Quantum Max Cut on a bipartite graph with 6 vertices and 6 edges, with weights

On 6 qubits, hᵢⱼ = (1 − SWAPᵢⱼ)/2 projects on a singlet. Bound the top eigenvalue λ of Σ w hᵢⱼ over the 6 edges:
w = 2 on 1–2, 4–6
w = 1 on 2–3, 2–5, 3–4, 4–5

Bounds are rounded outwards (lower ones down, upper ones up). Percentages come from the printed bounds, and the share of λ that the matching achieves is rounded down.

Any state's score bounds λ from below. A maximum cut, {1,3,5,6} | {2,4}, takes every edge, and scores 8/2 as a product state. Singlets on the matching 1–2, 4–6 leave 1/4 on the other edges, and score 4 + 4/4 = 5.

From above, a star of d edges has Σh ≤ (d+1)/2, so the positive parts of 2⟨h⟩ − 1 form a fractional matching. Its dual, yᵢ + yⱼ ≥ w with y = 2 on {4} and 1 on {1,2} (0 elsewhere), gives λ ≤ (8 + 4)/2 = 6.

Squares of Hermitian operators are nonnegative, and expand by h² = h and {hᵢⱼ, hᵢₖ} = (hᵢⱼ + hᵢₖ − hⱼₖ)/2. Images are under the 4 symmetries generated by (3 5) and (1 6)(2 4).
  (9 − 7h₁₂ − 3(h₂₃ + h₂₅))² = 81 − 56h₁₂ − 30(h₂₃ + h₂₅) − 10.5(h₁₃ + h₁₅) − 4.5h₃₅, weight 3, 2 images
  (10 − 8h₁₂ − 3(h₂₃ + h₂₅))² = 100 − 72h₁₂ − 34.5(h₂₃ + h₂₅) − 12(h₁₃ + h₁₅) − 4.5h₃₅, weight 4, 2 images
The weighted sum is ≥ 0, with constant 2×3×81 + 2×4×100 = 1286. Dropping non-edges, each coefficient of −h should reach 228w:
  1–2, 4–6: 3×56 + 4×72 = 456
  2–3, 2–5, 3–4, 4–5: 3×30 + 4×34.5 = 228
So λ ≤ 1286/228 < 5.6404.

Diagonalization certifies 5.54500 ≤ λ ≤ 5.54501. Measured from the lower end, the stars are 8.2% off and these squares 1.7%. At level k of a hierarchy, a semidefinite program finds the best sum of squares of degree-k polynomials in Paulis or swaps:
  Pauli level 1 (7 moments): λ ≤ 8.0001, 44% off
  swap level 1 (24 moments): λ ≤ 5.5489, 0.070% off
  Pauli level 2 (24 moments): λ ≤ 5.54530, 0.0054% off
  swap level 2 (31 moments, 0.1 s): λ ≤ 5.54501, <0.001% off

Uncertified ⟨h⟩ at swap level 1 (in brackets, the top eigenstate), for one edge of each symmetry class: 0.87 (0.87) on 1–2, 0.52 (0.51) on 2–3.

Total spin 3 scores 0. For each lower total spin S, the top eigenvalue, and its bound from swap level 1 with ⟨hS²⟩ = S(S+1)⟨h⟩ imposed:
  S = 2, irrep [5,1], dimension 6 − 1 = 5: 3; bound 3.001
  S = 1, irrep [4,2], dimension 15 − 6 = 9: x/2 ≈ 5.545, where x⁴ − 24x³ + 192x² − 592x + 560 = 0; bound 5.548
  S = 0, irrep [3,3], dimension 20 − 15 = 5: 5; bound 5.001
Only S = 1 has a bound reaching λ.

By the printed squares alone, the matching achieves 5/5.6404 ≥ 88.6% of λ.